A lower bound from overlapping impurity models for o-terphenyl in the Hubbard model

The molecule is C₁₈H₁₄, with the SMILES c1ccc(-c2ccccc2-c2ccccc2)cc1. Its 18 carbons, numbered in that order, have one π orbital each, and the 20 bonds are 1–2–…–16, 17–18, 1–18, 4–17, 5–10 and 11–16. The Hamiltonian is H = −t Σ hᵢⱼ + U Σ nᵢ↑nᵢ↓, where hᵢⱼ = Σσ (c†ᵢσ cⱼσ + h.c.) hops along a bond. Here t = 1 and U = 1.5, so energies are in units of t.

We bound E₀, the lowest energy of this finite lattice model with 18 π electrons, by writing H as small impurity models plus free electrons.

Bounds are rounded outwards (lower ones down, upper ones up). Gaps and their percentages come from the printed numbers.

The Hückel levels are ±2.394, ±2.081, ±1.855, ±1.335, ±1.289, ±1 (twice), ±0.824 and ±0.610, so 18 free electrons close a shell below a gap of 1.220. The best determinant found gives −18.027 and a matrix-product state of bond dimension 320 gives E₀ ≤ −18.683. The difference, 0.656, serves as the correlation energy.

Let P be the spin-summed density matrix of free electrons at a temperature τ. For τ = 0.5, the best of seven tried for single atoms, the chemical potential is 0.00 and the occupations, each rounded from its full value, are 1.98, 1.97, 1.95, 1.87, 1.86, 1.76 (×2), 1.68, 1.54, 0.46, 0.32, 0.24 (×2), 0.14, 0.13, 0.05, 0.03 and 0.02. In P, atom i is tied to just one other orbital, its bath fᵢ ∝ Σ Pᵢⱼcⱼ over j ≠ i. Since 1.5n↑n↓ = 0.75(n − 1)² + 0.75(n − 1), we take from H, for each atom, the two-orbital piece 0.75(nᵢ − 1)² − vΣσ(c†ᵢσfᵢσ + h.c.), with fᵢ normalized. What remains has no interaction, and the lowest energies of all the parts add up to a lower bound, although the fᵢ overlap. A piece's lowest energy is 0.375 − √(0.140625 + 4v²). Below, fᵢ is row i of 100P, rounded and without its smallest entries, for the first of the equivalent atoms; v is tuned; and the slack is the piece's mean in the symmetry-averaged trial state less its bound.

atoms | fᵢ ∝ | v | energy ≥ | slack
1, 14 | 57c₂ + 57c₁₈ − 16c₄ + 3c₆ + 3c₁₀ | 0.39 | −0.4905 | 0.046
2, 13, 15, 18 | 58c₃ + 57c₁ − 18c₁₇ − 5c₅ | 0.65 | −0.9781 | 0.025
3, 12, 16, 17 | 58c₂ + 52c₄ − 18c₁₈ − 7c₆ − 6c₁₀ + 3c₈ | 0.43 | −0.5633 | 0.040
4, 11 | 52c₃ + 52c₁₇ + 43c₅ − 16c₁ − 5c₇ − 5c₁₁ − 4c₉ | 0.59 | −0.8632 | 0.042
5, 10 | 53c₆ + 47c₁₀ + 43c₄ − 15c₈ − 6c₁₂ − 6c₁₆ − 5c₂ − 5c₁₈ + 3c₁₄ | 0.48 | −0.6557 | 0.052
6, 9 | 58c₇ + 53c₅ − 17c₉ − 7c₃ − 7c₁₇ − 4c₁₁ + 3c₁ | 0.5 | −0.6931 | 0.035
7, 8 | 58c₆ + 57c₈ − 15c₁₀ − 5c₄ + 3c₁₂ + 3c₁₆ | 0.5 | −0.6931 | 0.038

The 18 pieces add up to at least −12.9568. H's one-body matrix less theirs has eigenvalues e = ±1.208, ±0.858, ±0.680, ±0.278, ±0.235, ±0.016 and ±0.002 (three times), and the remainder is Σ e(n − 1) over those orbitals. With 18 electrons Σ e(n − 1) is at least −6.562, so E₀ ≥ −6.562 − 12.9568 = −19.5188. The 18 pieces' slacks add up to 0.686, which is 82% of the 0.8358 between this and the upper bound. The pieces take so much hopping that the gap at the Fermi level shrinks from 1.220 to almost nothing in the remainder.

With P unrounded, τ sets how far the baths reach. A piece can also be a bond with its baths (orthogonalized to it and each other), any one-body terms and tuned shares of U. Each bound is found and verified in about 0.1 s for atoms and 0.8 s for bonds, and gaps are shares of the correlation energy.

τ | neighbours' share of Σ Pᵢⱼ², i ≠ j | E₀ ≥ from 18 atoms | gap | E₀ ≥ from 20 bonds | gap
0.1 | 87% | −19.698 | 155% | −18.984 | 46%
0.2 | 88% | −19.620 | 143% | −18.977 | 45%
0.3 | 90% | −19.521 | 128% | −18.974 | 44%
0.5 | 95% | −19.505 | 125% | −18.971 | 44%
0.7 | 97% | −19.663 | 149% | −18.980 | 45%
1 | 99% | −19.954 | 194% | −19.060 | 57%
2 | 99.9% | −20.365 | 256% | −19.211 | 80%

At τ = 0.5, the 26 connected triples with their baths (up to six orbitals, 40 s) give E₀ ≥ −18.793, a gap of 17%. Without baths, the bounds and gaps are −24.778 (929%) for atoms, −23.115 (676%) for bonds, −20.766 (318%) for triples and −19.499 (124%) for connected sets of four. At best, −18.793 ≤ E₀ ≤ −18.683. At other U, the best of those temperatures give:

U | best determinant | E₀ ≤ | τ | E₀ ≥ from atoms | gap | τ | E₀ ≥ from bonds | gap
0.5 | −22.527 | −22.599 | 0.2 | −22.721 | 169% | 0.1 | −22.633 | 47%
1 | −20.277 | −20.567 | 0.3 | −20.984 | 144% | 0.1 | −20.700 | 46%
2 | −15.777 | −16.951 | 0.5 | −18.157 | 103% | 0.7 | −17.359 | 35%
4 | −9.287 | −11.575 | 1 | −14.036 | 108% | 1 | −12.339 | 33%
8 | −4.901 | −6.480 | 2 | −9.046 | 163% | 2 | −7.219 | 47%